A two-dimensional trion with unlike holes: a lower bound from the local energy, built term by term

Particles 1, 2 and 3 move in the xy plane with masses 20, 25 and 1 and charges 1, 1 and −1, and their centre of mass is at rest. The distances of 1 and 2 from 3 are a and b, and from each other u. Throughout, ∇² stands for Σ∇ᵢ²/mᵢ and ∇f·∇g for Σ∇ᵢf·∇ᵢg/mᵢ, summed over the moving particles. E is the ground-state energy. In units with ħ = 1, in which the Coulomb energy of unit charges at unit distance is 1,
  H = −∇²/2 + V, with V = −1/a − 1/b + 1/u.
A large variational calculation gives E ≈ −2.41221 (computed), and the continuum starts at −25/13. The task is to prove a lower bound without a basis set.

The configurations are |a − b| ≤ u ≤ a + b. The cosines of the triangle's angles at 1, 2 and 3 are c₁ = (a² + u² − b²)/(2au), c₂ = (b² + u² − a²)/(2bu) and c = (a² + b² − u²)/(2ab). The lowest state is unique and has no nodes, so it is a function of a, b and u. With Δ = ∇²,
  |∇a|² = 21/20, |∇b|² = 26/25, |∇u|² = 9/100, ∇a·∇b = c, ∇a·∇u = c₁/20, ∇b·∇u = c₂/25, Δa = 21/(20a), Δb = 26/(25b), Δu = 9/(100u).

The local energy of φ = exp(−S) is
  W = Hφ/φ = V + ΔS/2 − |∇S|²/2.
For any state ψ of this form, integration by parts gives ⟨ψ|H − W|ψ⟩ = ∫|∇ψ − ψ∇φ/φ|²/2 ≥ 0, so E ≥ inf W (Barta's inequality). Here S must be finite inside the region. It may have cusps, but no kink across a surface, which would add a delta function to W. W is concave in the coefficients of S, so optimizing them is a convex problem with one constraint for each configuration, and only a few constraints are active. Adding a multiple of f to S changes W at the rate Δf/2 − ∇S·∇f. It can raise the best bound by at most its coefficient times the sum of these rates, weighted by the active constraints' Lagrange multipliers. Limits are for ε → 0⁺. Where W diverges, the constraint is that its leading coefficient is not negative, and the rates are those of that coefficient. The rates use the printed coefficients. Multipliers and optimized values are only computed. The multipliers add up to 1, apart from those where W diverges, and negligible ones are left out. “Proved” means that W ≥ the bound, with its denominators cleared, was verified rigorously for all configurations by Bernstein subdivision. Proved bounds are rounded down, and the gaps and their percentages come from the bounds and E as printed.

Start with S = αa + βb + γu, for which
  W = (21α − 40)/(40a) + (13β − 25)/(25b) + (9γ + 200)/(200u) − 21α²/40 − 13β²/25 − 9γ²/200 − αβc − αγc₁/20 − βγc₂/25.
With γ = 0, β = 1.93 and α = 1.91, E ≥ −7.6 is proved, which leaves a gap of 5.2 to the computed E.
At the optimum, the active constraints are:
  (1) a = 1/ε + 0.5, b = 0.5, u = 1/ε (particle 1 far away, in line on the same side of 3): W → −21α²/40 − αβ − αγ/20 − 13β²/25 + βγ/25 − 9γ²/200 + 26β/25 − 2, multiplier 0.5
  (2) a = 0.5, b = 1/ε + 0.5, u = 1/ε (particle 2 far away, in line on the same side of 3): W → −21α²/40 − αβ + αγ/20 − 13β²/25 − βγ/25 − 9γ²/200 + 21α/20 − 2, multiplier 0.5
  (3) a = 0.5 + ε, b = ε, u = 0.5 (particle 2 at 3, in line on the same side of 3): εW → 0.52β − 1, multiplier 6.5
  (4) a = ε, b = 0.5 + ε, u = 0.5 (particle 1 at 3, in line on the same side of 3): εW → 21α/40 − 1, multiplier 6.5
Constraint (1) lies on a = 1/ε + ℓ, b = ℓ, u = 1/ε for some ℓ, where
  W → (13β − 25)/(25ℓ) − 21(α + 20β/21 + γ/21)²/40 − 23(β − γ)²/525.

Each new term comes from a scan of simple ones, with constants sized from the variational wave function. Every candidate in turn is added, with all the coefficients roughly optimized, and one is picked by how much of the gap it closes, with a penalty for a long Δf. The other candidates shown are sampled afterwards, favouring those that gain, but leaving out any that beat it or nearly tie. Pairs of the candidates shown are tried too, though some may be skipped. A pair is kept only if it looks clearly better than those tried that include the term picked and have no tiny coefficient. The search also tries dropping a term that it added earlier, or changing any constant in it. These tries are reported only when they are adopted.

Round 1. About 180 candidates are tried for a term δf, including these:
  f = ln(5 + a + b + u), Δf = 21/(20a(5 + a + b + u)) + 26/(25b(5 + a + b + u)) + 9/(100u(5 + a + b + u)) − (109 + 100c + 5c₁ + 4c₂)/(50(5 + a + b + u)²).
  f = 1/(2 + b + u), Δf = −26/(25b(2 + b + u)²) − 9/(100u(2 + b + u)²) + (113 + 8c₂)/(50(2 + b + u)³).
  f = a²/(b + u), Δf = 21/(5(b + u)) − 26a²/(25b(b + u)²) − 9a²/(100u(b + u)²) − a(20c + c₁)/(5(b + u)²) + a²(113 + 8c₂)/(50(b + u)³).
  f = ab/(a + b), Δf = (104a⁴ + 96a³b + 95ab³ − 200abu² + 105b⁴)/(100ab(a + b)³).
  f = b²/(5 + a + u), Δf = 104/(25(5 + a + u)) − 21b²/(20a(5 + a + u)²) − 9b²/(100u(5 + a + u)²) − 4b(25c + c₂)/(25(5 + a + u)²) + b²(57 + 5c₁)/(25(5 + a + u)³).
With all the coefficients optimized again:
  f | rates at (1), (2), (3), (4) | weighted sum | best δ | bound
  ln(5 + a + b + u) | 0, 0, 0.087, 0.088 | 1.1 | no gain (meaning under about 1% of what is left to gain)
  1/(2 + b + u) | 0, 0, −0.083, 0 | −0.54 | no gain
  a²/(b + u) | −5.0, 0, −0.52, 0 | −5.9 | −0.22 | −6.8
  ab/(a + b) | −2.9, −2.9, 0.52, 0.53 | 3.9 | 0.40 | −6.0
  b²/(5 + a + u) | 0, −5.0, 0, −0.0043 | −2.5 | no gain
Keep ab/(a + b), so that S = αa + βb + γu + δab/(a + b).
With δ = 0.4, γ = 0.8, β = 1.53 and α = 1.51, E ≥ −6.1 is proved, which leaves a gap of 3.7.
At the optimum, the active constraints are:
  (1) a = 1/ε + 0.5, b = 0.5, u = 1/ε (particle 1 far away, in line on the same side of 3): multiplier 1
  (2) a = ε, b = 0.5 + ε, u = 0.5 (particle 1 at 3, in line on the same side of 3): εW → 21α/40 + 21δ/40 − 1, multiplier 4
  (3) a = ε, b = ε, u = 2ε (both at 3, in line on opposite sides of 3): εW → 21α/40 + 13β/25 + 9γ/400 − δ/4 − 3/2, multiplier 2.7
  (4) a = 0.5 + ε, b = ε, u = 0.5 (particle 2 at 3, in line on the same side of 3): εW → 0.52β + 0.52δ − 1, multiplier 2

Round 2. About 180 candidates are tried for a term ηf, including these:
  f = ln(0.5 + a + b + u), Δf = 21/(20a(0.5 + a + b + u)) + 26/(25b(0.5 + a + b + u)) + 9/(100u(0.5 + a + b + u)) − (109 + 100c + 5c₁ + 4c₂)/(50(0.5 + a + b + u)²).
  f = u²/(0.5 + a + b), Δf = 9/(25(0.5 + a + b)) − 21u²/(20a(0.5 + a + b)²) − 26u²/(25b(0.5 + a + b)²) − u(5c₁ + 4c₂)/(25(0.5 + a + b)²) + u²(209 + 200c)/(50(0.5 + a + b)³).
  f = (a − b)²/(0.3 + u)², Δf = 21(a − b)/(10a(0.3 + u)²) − 52(a − b)/(25b(0.3 + u)²) + (209 − 200c)/(50(0.3 + u)²) − 9(a − b)²/(50u(0.3 + u)³) + 2(4c₂ − 5c₁)(a − b)/(25(0.3 + u)³) + 27(a − b)²/(50(0.3 + u)⁴).
  f = a²/(5 + a + b + u), Δf = 21/(5(5 + a + b + u)) − 26a²/(25b(5 + a + b + u)²) − 9a²/(100u(5 + a + b + u)²) − a(105 + 80c + 4c₁)/(20(5 + a + b + u)²) + a²(109 + 100c + 5c₁ + 4c₂)/(25(5 + a + b + u)³).
  f = ln(0.5 + a + b), Δf = 21/(20a(0.5 + a + b)) + 26/(25b(0.5 + a + b)) − (209 + 200c)/(100(0.5 + a + b)²).
  f = (u − a)/(0.5 + a + u), Δf = −21/(20a(0.5 + a + u)) + 9/(100u(0.5 + a + u)) − 21(u − a)/(20a(0.5 + a + u)²) − 9(u − a)/(100u(0.5 + a + u)²) + 48/(25(0.5 + a + u)²) + (57 + 5c₁)(u − a)/(25(0.5 + a + u)³).
  f = (b − u)²/(5 + b + u).
The rates are left out, because not all their weighted sums are reliable.
With all the coefficients optimized again:
  f | best η | bound
  ln(0.5 + a + b + u) | 0.71 | −4.4
  u²/(0.5 + a + b) | 0.13 | −5.7
  (a − b)²/(0.3 + u)² | no gain
  a²/(5 + a + b + u) | no gain
  ln(0.5 + a + b) | 0.56 | −4.8
  (u − a)/(0.5 + a + u) | −0.74 | −5.3
  (b − u)²/(5 + b + u) | no gain
Keep ln(0.5 + a + b + u), so that S = αa + βb + γu + δab/(a + b) + η ln(0.5 + a + b + u).
With η = 0.7, δ = 1.5, γ = 1, β = 0.64 and α = 0.6, E ≥ −4.5 is proved, which leaves a gap of 2.1.
At the optimum, the active constraints are:
  (1) a = 0.668, b = 0.117, u = 0.551 (in line on the same side of 3): multiplier 0.47
  (2) a = 0.117, b = 0.675, u = 0.558 (in line on the same side of 3): multiplier 0.45
  (3) a = 0.09, b = 0.09, u = 0.18 (in line on opposite sides of 3): multiplier 0.08

Round 3. About 180 candidates are tried for a term ζf, including these:
  f = ln(2 + u²), Δf = 18/(25(2 + u²)²).
  f = (a − b)²/(0.3 + u), Δf = 21(a − b)/(10a(0.3 + u)) − 52(a − b)/(25b(0.3 + u)) + (209 − 200c)/(50(0.3 + u)) − 9(a − b)²/(100u(0.3 + u)²) + (4c₂ − 5c₁)(a − b)/(25(0.3 + u)²) + 9(a − b)²/(50(0.3 + u)³).
  f = 1/(0.5 + a + u), Δf = −21/(20a(0.5 + a + u)²) − 9/(100u(0.5 + a + u)²) + (57 + 5c₁)/(25(0.5 + a + u)³).
  f = b²/(0.2 + b), Δf = 104/(25(0.2 + b)) − 26b/(5(0.2 + b)²) + 52b²/(25(0.2 + b)³).
With all the coefficients optimized again:
  f | rates at (1), (2), (3) | weighted sum | best ζ | bound
  ln(2 + u²) | 0.024, 0.037, 0.029 | 0.030 | 9.7 | −4.19
  (a − b)²/(0.3 + u) | −4.8, −4.9, 8.5 | −3.8 | −0.47 | −3.01
  1/(0.5 + a + u) | 1.1, −0.34, −6.8 | −0.18 | −0.20 | −4.42
  b²/(0.2 + b) | 2.1, −2.3, 4.6 | 0.32 | 0.23 | −4.38
Keep (a − b)²/(0.3 + u), so that S = αa + βb + γu + δab/(a + b) + η ln(0.5 + a + b + u) + ζ(a − b)²/(0.3 + u).
With ζ = −0.47, η = 0.4, δ = −0.1, γ = 0.3, β = 1.23 and α = 1.21, E ≥ −3.02 is proved, which leaves a gap of 0.61.
At the optimum, the active constraints are:
  (1) a = 0.551, b = 0.182, u = 0.497 (63° apart as seen from 3): multiplier 0.66
  (2) a = 0.175, b = 0.551, u = 0.496 (63° apart as seen from 3): multiplier 0.34
  (3) a = ε, b = 0.02 + ε, u = 0.02 (particle 1 at 3, in line on the same side of 3): εW → 21α/40 + 21δ/40 − 21ζ/320 + 35η/36 − 1, multiplier 0.8

Round 4. The term ab/(a + b) now adds little, as the others alone can reach −3.01.
Drop it, so that S = αa + βb + γu + η ln(0.5 + a + b + u) + ζ(a − b)²/(0.3 + u).
With ζ = −0.45, η = 0.36, γ = 0.3, β = 1.22 and α = 1.2, E ≥ −3.02 is proved, which leaves a gap of 0.61.
At the optimum, the active constraints are:
  (1) a = 0.524, b = 0.165, u = 0.483 (67° apart as seen from 3): multiplier 0.56
  (2) a = 0.16, b = 0.535, u = 0.489 (65° apart as seen from 3): multiplier 0.38
  (3) a = 1/ε, b = 2/ε, u = 1/ε (both far away, in line on the same side of 3): W → −21α²/40 − αβ + αγ/20 + αζ/20 − 13β²/25 − βγ/25 − βζ/25 − 9γ²/200 − 9γζ/100 − 9ζ²/200, multiplier 0.06
  (4) a = ε², b = ε + ε², u = ε (both at 3, in line on the same side of 3): ε²W → 0.525α + 1.05η − 1, multiplier 0.47

Round 5. About 180 candidates are tried for a term δf, including these:
  f = u²/(0.3 + u), Δf = 9/(25(0.3 + u)) − 9u/(20(0.3 + u)²) + 9u²/(50(0.3 + u)³).
  f = ln(0.5 + a), Δf = 21/(10a(1 + 2a)²).
  f = a²/(b + u).
  f = ab/(a + b + u), Δf = 26a/(25b(a + b + u)) + 21b/(20a(a + b + u)) + 2c/(a + b + u) − 2a(39 + 25c + c₂)/(25(a + b + u)²) − 9ab/(100u(a + b + u)²) − b(63 + 40c + 2c₁)/(20(a + b + u)²) + ab(109 + 100c + 5c₁ + 4c₂)/(25(a + b + u)³).
With all the coefficients optimized again:
  f | rates at (1), (2), (3), (4) | weighted sum | best δ | bound
  u²/(0.3 + u) | 0.014, 0.026, 0.025, 0 | 0.019 | 17 | −2.81
  ln(0.5 + a) | −1.29, 0.196, 0, 1.05 | −0.15 | no gain
  a²/(b + u) | −0.21, 1.2, −1.4, 0 | 0.25 | no gain
  ab/(a + b + u) | 0.034, 0.082, −1.2, 0.26 | 0.10 | 0.31 | −3.00
Keep u²/(0.3 + u), so that S = αa + βb + γu + η ln(0.5 + a + b + u) + ζ(a − b)²/(0.3 + u) + δu²/(0.3 + u).
With δ = 17, ζ = −0.47, η = 0.41, γ = −15, β = 1.14 and α = 1.13, E ≥ −2.83 is proved, which leaves a gap of 0.42.
At the optimum, the active constraints are:
  (1) a = 0.694, b = 0.191, u = 0.659 (72° apart as seen from 3): multiplier 0.6
  (2) a = 0.173, b = 0.601, u = 0.58 (75° apart as seen from 3): multiplier 0.3
  (3) a = 1.04/ε, b = 1.04/ε, u = 0.08/ε (both far away, 4° apart as seen from 3): multiplier 0.07
  (4) a = 0.036, b = 0.165, u = 0.129 (in line on the same side of 3): multiplier 0.03

Round 6. About 170 candidates are tried for a term κf, including these:
  f = au/(0.5 + a + u), Δf = 9a/(100u(0.5 + a + u)) + 21u/(20a(0.5 + a + u)) + c₁/(10(0.5 + a + u)) − a(27 + 10c₁)/(100(0.5 + a + u)²) − u(63 + 2c₁)/(20(0.5 + a + u)²) + au(57 + 5c₁)/(25(0.5 + a + u)³).
  f = u²/(0.5 + a + b + u), Δf = 9/(25(0.5 + a + b + u)) − 21u²/(20a(0.5 + a + b + u)²) − 26u²/(25b(0.5 + a + b + u)²) − u(45 + 20c₁ + 16c₂)/(100(0.5 + a + b + u)²) + u²(109 + 100c + 5c₁ + 4c₂)/(25(0.5 + a + b + u)³).
  f = 1/(5 + a + u), Δf = −21/(20a(5 + a + u)²) − 9/(100u(5 + a + u)²) + (57 + 5c₁)/(25(5 + a + u)³).
  f = ln(0.5 + a + b).
  f = ln(2 + a), Δf = 21/(10a(2 + a)²).
  f = ab/(0.5 + a + b)², Δf = 26a/(25b(0.5 + a + b)²) + 21b/(20a(0.5 + a + b)²) + 2c/(0.5 + a + b)² − 4a(39 + 25c)/(25(0.5 + a + b)³) − b(63 + 40c)/(10(0.5 + a + b)³) + 3ab(209 + 200c)/(50(0.5 + a + b)⁴).
With all the coefficients optimized again:
  f | rates at (1), (2), (3), (4) | weighted sum | best κ | bound
  au/(0.5 + a + u) | −0.29, 0.020, −0.17, 1.7 | −0.13 | −0.21 | −2.80
  u²/(0.5 + a + b + u) | 0.15, 0.12, −0.0070, 0.19 | 0.13 | 0.72 | −2.75
  1/(5 + a + u) | 0.024, −0.021, 0, −0.44 | −0.0051 | −1.4 | −2.81
  ln(0.5 + a + b) | −0.84, −0.54, 0, 12 | −0.31 | −0.78 | −2.65
  ln(2 + a) | −0.345, 0.302, 0, 5.25 | 0.041 | no gain
  ab/(0.5 + a + b)² | −0.30, −0.27, 0, 3.2 | −0.17 | −0.45 | −2.75
Keep ln(0.5 + a + b), so that S = αa + βb + γu + η ln(0.5 + a + b + u) + ζ(a − b)²/(0.3 + u) + δu²/(0.3 + u) + κ ln(0.5 + a + b).
With κ = −0.8, δ = 19, ζ = −0.47, η = 1.61, γ = −17.77, β = 1.14 and α = 1.111, E ≥ −2.67 is proved, which leaves a gap of 0.26.
The search went further, but those steps are left out, as each gained little or was not proved.

In all, S = 1.111a + 1.14b − 17.77u + 1.61 ln(0.5 + a + b + u) − 0.47(a − b)²/(0.3 + u) + 19u²/(0.3 + u) − 0.8 ln(0.5 + a + b)
gives E ≥ −2.67. The gap is 5.0% of the first one, and 53% of the binding energy. Optimized, all the terms give −2.65, and leaving out one that was added earlier would give:
  without ln(0.5 + a + b + u): −3.00
  without (a − b)²/(0.3 + u): −7.5
  without u²/(0.3 + u): −2.85